Proving the ground-state spin of a tetrahedron of two-orbital ions with nine electrons as Hund's coupling varies

The cluster has eight orbitals and nine electrons, with model parameters in eV:
- ions A, C and D: orbitals a and b at ε = 0, with a raised by 1; U = 3, J = 0.7
- ion B: orbitals a and b at ε = 0, with a raised by 1; U = 3, J = 0.7
Each atom has Σ εᵢnᵢ + U Σ nᵢ↑nᵢ↓, plus Kanamori's (U − 5J/2)nᵢnⱼ − 2J Sᵢ·Sⱼ + J(c†ᵢ↑c†ᵢ↓cⱼ↓cⱼ↑ + h.c.) for each pair of its orbitals. The hopping −t Σσ (c†ᵢσ cⱼσ + h.c.) has t = 0.6 for A(a)–B(a), B(a)–C(a), C(a)–D(a), A(a)–D(a), A(a)–C(a) and B(a)–D(a); t = 0.3 for A(b)–B(b), B(b)–C(b), C(b)–D(b), A(b)–D(b), A(b)–C(b) and B(b)–D(b).

Let H(λ) be this Hamiltonian with J multiplied by λ. E(S) is the finite model's lowest energy with nine electrons and total spin S. Which spin is lowest at each point of 0.4 ≤ λ ≤ 1?

Lower bounds are rounded down, intervals where the spin is proved are rounded inwards, and those that contain a crossing outwards. Percentages come from the printed intervals.

Values on a grid prove nothing in between, but each E is a minimum of functions linear in λ, and so is concave. It therefore lies above the chord through any two lower bounds, between their points, and below the straight line ⟨H(λ)⟩ of any one trial state, whose slope is that state's energy of the J terms per unit λ. The lower bounds below come from verified Cholesky factorizations (the numbers of multiplets are 2352 for S = 1/2 and 1344 for S = 3/2; 17 s in all), and the lines from the lowest state at each point, rounded upwards.

λ | E(1/2) ≥ | line above E(1/2) | E(3/2) ≥ | line above E(3/2) | other spins ≥
0.4 | 15.0352 | 17.3104 − 5.6878λ | 15.4834 | 18.3994 − 7.2897λ | 16.1240
0.685 | 13.3657 | 17.4876 − 6.0172λ | 13.3656 | 18.5472 − 7.5643λ | 13.5489
0.7 | 13.2754 | 17.4985 − 6.0329λ | 13.2520 | 18.5564 − 7.5775λ | 13.4114
0.8 | 12.5328 | 20.0326 − 9.3745λ | 12.4146 | 19.8751 − 9.3255λ | 12.4905
1 | 10.6472 | 20.1229 − 9.4756λ | 10.5386 | 19.9679 − 9.4292λ | 10.6278

The lines above E(3/2) from λ = 0.8 and 1 meet at λ ≈ 0.894889, at a height of 11.5298. The nearest rival chord, under the other spins, is at 11.6068 there and clears both ends too, so S = 3/2 on that whole interval. Between λ = 0.4 and 0.685, the chord under E(3/2) minus the line 17.3104 − 5.6878λ above E(1/2) goes from 0.44812 to −0.048657, which gives S = 1/2 from 0.4 up to 0.657. The points were chosen one at a time, each near the middle of a long stretch that was still open. Using every interval's chords and the lines from its two ends, they decide this much:

point added | proved | share of the range left open
0.4 and 1 | S = 1/2 on (0.4, 0.575); S = 3/2 on (0.949, 1) | 62%
0.8 | S = 1/2 on (0.4, 0.625); S = 3/2 on (0.762, 1) | 23%
0.7 | S = 1/2 on (0.4, 0.6832); S = 3/2 on (0.6865, 1) | 0.55%
0.685 | S = 1/2 on (0.4, 0.68484); S = 3/2 on (0.68498, 1) | 0.023%

The doublet and the quartet cross somewhere in 0.68484 ≤ λ ≤ 0.68498. At λ = 0.685 their lines' slopes are −6.0172 and −7.5643, so raising λ favours the quartet.